Completing the square for a quartic-plus-sextic potential in three dimensions

(a) A particle in three dimensions has H = −∇² + V with V = 9r⁶ + r⁴/2 (ħ²/2m = 1). E₀ is its lowest energy. Bound E₀ from below by factorizing H, and from above by a trial state.
(b) E₀ is its lowest energy with angular momentum ℓ = 1. The rest is as in (a).
(c) E₀ is its lowest energy with angular momentum ℓ = 2. The rest is as in (a).

Bounds are rounded outwards (lower ones down, upper ones up). Gaps, and the percentages by which bounds miss, come from the rounded numbers as printed.

(a) The ground state has no node, so work among radial states. Here ∇²ψ = ψ″ + 2ψ′/r, with weight r².

For real W(r), integrating ‖ψ′ + Wψ‖² by parts gives H = A†A + U, with A = d/dr + W and U = V + div W − W², where div W = W′ + 2W/r (it is enough to treat ψ that vanish near r = 0). As A†A ≥ 0, E₀ ≥ inf U, and a number lies under U if the difference can be written with no negative term.

With W = ar, U = 9r⁶ + r⁴/2 − a²r² + 3a, and inf U is largest near a = 2.84. For W = 3r,
  div W = 9 and W² = 9r²
  U = 9r⁶ + r⁴/2 − 9r² + 9
  U − 45/8 = 9r⁶ + r⁴/2 − 9r² + 27/8 = 9r²(r² − 1/2)² + (75/8)(r² − 3/5)² + r⁴/8 ≥ 0
so E₀ ≥ 45/8 > 5.62.

With W = br³ + ar, U = (9 − b²)r⁶ + (1/2 − 2ab)r⁴ + (5b − a²)r² + 3a, and inf U is largest near a = 2.45 and b = 1.75. For W = 7r³/4 + 39r/16,
  div W = 35r²/4 + 117/16 and W² = 49r⁶/16 + 273r⁴/32 + 1521r²/256
  U = 95r⁶/16 − 257r⁴/32 + 719r²/256 + 117/16
  U − 117/16 = 95r⁶/16 − 257r⁴/32 + 719r²/256 = (95/16)r²(r² − 257/380)² + 141r²/1520 ≥ 0
so E₀ ≥ 117/16 > 7.31.

Upper bound. The mean energy of any trial state is at least E₀. The state ψ = e^(−ar²/2) has ⟨rⁿ⁺²⟩/⟨rⁿ⟩ = (n + 3)/(2a), and kinetic energy 3a/2. So ⟨H⟩ = 3a/2 + 945/(8a³) + 15/(8a²), which has a minimum near a = 3.96, and a = 4 gives E₀ ≤ 6 + 945/512 + 15/128 = 4077/512 < 7.97.

A more flexible state does better. Take ψ = (1 + 3r²)φ with φ = e^(−3r²), so that ψ′/φ = −18r³. Averaging over the normalized φ², ⟨rⁿ⁺²⟩/⟨rⁿ⟩ = (n + 3)/12, so ⟨r²⟩ = 1/4, ⟨r⁴⟩ = 5/48, ⟨r⁶⟩ = 35/576, ⟨r⁸⟩ = 35/768 and ⟨r¹⁰⟩ = 385/9216. Then
  norm = ⟨9r⁴ + 6r² + 1⟩ = 15/16 + 3/2 + 1 = 55/16
  kinetic = ⟨324r⁶⟩ = 315/16
  potential = ⟨81r¹⁰ + 117r⁸/2 + 12r⁶ + r⁴/2⟩ = 3465/1024 + 1365/512 + 35/48 + 5/96 = 6995/1024
and E₀ ≤ (315/16 + 6995/1024)/(55/16) = 5431/704 < 7.72.

So 7.31 ≤ E₀ ≤ 7.72, a gap of 5.4% of the zero-point energy. Numerically (uncertified) E₀ ≈ 7.643. On the same scale the lower bounds 5.62 and 7.31 miss it by 26% and 4.4%, and the upper bounds 7.97 and 7.72 by 4.3% and 1.0%. In the numerical state, and for the last W, ⟨A†A⟩ makes up 5% of E₀ − 117/16 and ⟨U − 117/16⟩ the other 95%.

(b) Writing ψ = rYf(r), with Y a spherical harmonic, makes f a radial function in 5 dimensions, with ∇²f = f″ + 4f′/r and weight r⁴.

For real W(r), integrating ‖f′ + Wf‖² by parts gives H = A†A + U, with A = d/dr + W and U = V + div W − W², where div W = W′ + 4W/r (it is enough to treat f that vanish near r = 0).

With W = ar, U = 9r⁶ + r⁴/2 − a²r² + 5a, and inf U is largest near a = 3.65. For W = 4r,
  div W = 20 and W² = 16r²
  U = 9r⁶ + r⁴/2 − 16r² + 20
  U − 12 = 9r⁶ + r⁴/2 − 16r² + 8 = 9r²(r² − 2/3)² + (25/2)(r² − 4/5)² ≥ 0
so E₀ ≥ 12.

Upper bound. The state f = e^(−ar²/2) has ⟨rⁿ⁺²⟩/⟨rⁿ⟩ = (n + 5)/(2a), and kinetic energy 5a/2. So ⟨H⟩ = 5a/2 + 2835/(8a³) + 35/(8a²), which has a minimum near a = 4.58, and a = 5 gives E₀ ≤ 25/2 + 567/200 + 7/40 = 1551/100 = 15.51.

A more flexible state does better. Take f = (1 + 2r²)φ with φ = e^(−3r²), so that f′/φ = −12r³ − 2r. Averaging over the normalized φ², ⟨rⁿ⁺²⟩/⟨rⁿ⟩ = (n + 5)/12, so ⟨r²⟩ = 5/12, ⟨r⁴⟩ = 35/144, ⟨r⁶⟩ = 35/192, ⟨r⁸⟩ = 385/2304 and ⟨r¹⁰⟩ = 5005/27648. Then
  norm = ⟨4r⁴ + 4r² + 1⟩ = 35/36 + 5/3 + 1 = 131/36
  kinetic = ⟨144r⁶ + 48r⁴ + 4r²⟩ = 105/4 + 35/3 + 5/3 = 475/12
  potential = ⟨36r¹⁰ + 38r⁸ + 11r⁶ + r⁴/2⟩ = 5005/768 + 7315/1152 + 385/192 + 35/288 = 11515/768
and E₀ ≤ (475/12 + 11515/768)/(131/36) = 125745/8384 < 15.00.

So 12.00 ≤ E₀ ≤ 15.00, a gap of 20% of the height above the bottom of the well. Numerically (uncertified) E₀ ≈ 14.883. On the same scale the lower bound misses it by 19%, and the upper bounds 15.51 and 15.00 by 4.2% and 0.79%. In the numerical state, ⟨A†A⟩ makes up 13% of E₀ − 12 and ⟨U − 12⟩ the other 87%.

(c) Writing ψ = r²Yf(r), with Y a spherical harmonic, makes f a radial function in 7 dimensions, with ∇²f = f″ + 6f′/r and weight r⁶.

For real W(r), integrating ‖f′ + Wf‖² by parts gives H = A†A + U, with A = d/dr + W and U = V + div W − W², where div W = W′ + 6W/r (it is enough to treat f that vanish near r = 0).

With W = ar, U = 9r⁶ + r⁴/2 − a²r² + 7a, and inf U is largest near a = 4.31. For W = 4r,
  div W = 28 and W² = 16r²
  U = 9r⁶ + r⁴/2 − 16r² + 28
  U − 20 = 9r⁶ + r⁴/2 − 16r² + 8 = 9r²(r² − 2/3)² + (25/2)(r² − 4/5)² ≥ 0
so E₀ ≥ 20.

Upper bound. The state f = e^(−ar²/2) has ⟨rⁿ⁺²⟩/⟨rⁿ⟩ = (n + 7)/(2a), and kinetic energy 7a/2. So ⟨H⟩ = 7a/2 + 6237/(8a³) + 63/(8a²), which has a minimum near a = 5.13, and a = 5 gives E₀ ≤ 35/2 + 6237/1000 + 63/200 = 6013/250 < 24.06.

A more flexible state does better. Take f = (1 + 4r²)φ with φ = e^(−7r²/2), so that f′/φ = r − 28r³. Averaging over the normalized φ², ⟨rⁿ⁺²⟩/⟨rⁿ⟩ = (n + 7)/14, so ⟨r²⟩ = 1/2, ⟨r⁴⟩ = 9/28, ⟨r⁶⟩ = 99/392, ⟨r⁸⟩ = 1287/5488 and ⟨r¹⁰⟩ = 19305/76832. Then
  norm = ⟨16r⁴ + 8r² + 1⟩ = 36/7 + 4 + 1 = 71/7
  kinetic = ⟨784r⁶ − 56r⁴ + r²⟩ = 198 − 18 + 1/2 = 361/2
  potential = ⟨144r¹⁰ + 80r⁸ + 13r⁶ + r⁴/2⟩ = 173745/4802 + 6435/343 + 1287/392 + 9/56 = 560745/9604
and E₀ ≤ (361/2 + 560745/9604)/(71/7) < 23.56.

So 20.00 ≤ E₀ ≤ 23.56, a gap of 15% of the height above the bottom of the well. Numerically (uncertified) E₀ ≈ 23.444. On the same scale the lower bound misses it by 15%, and the upper bounds 24.06 and 23.56 by 2.6% and 0.49%. In the numerical state, ⟨A†A⟩ makes up 28% of E₀ − 20 and ⟨U − 20⟩ the other 72%.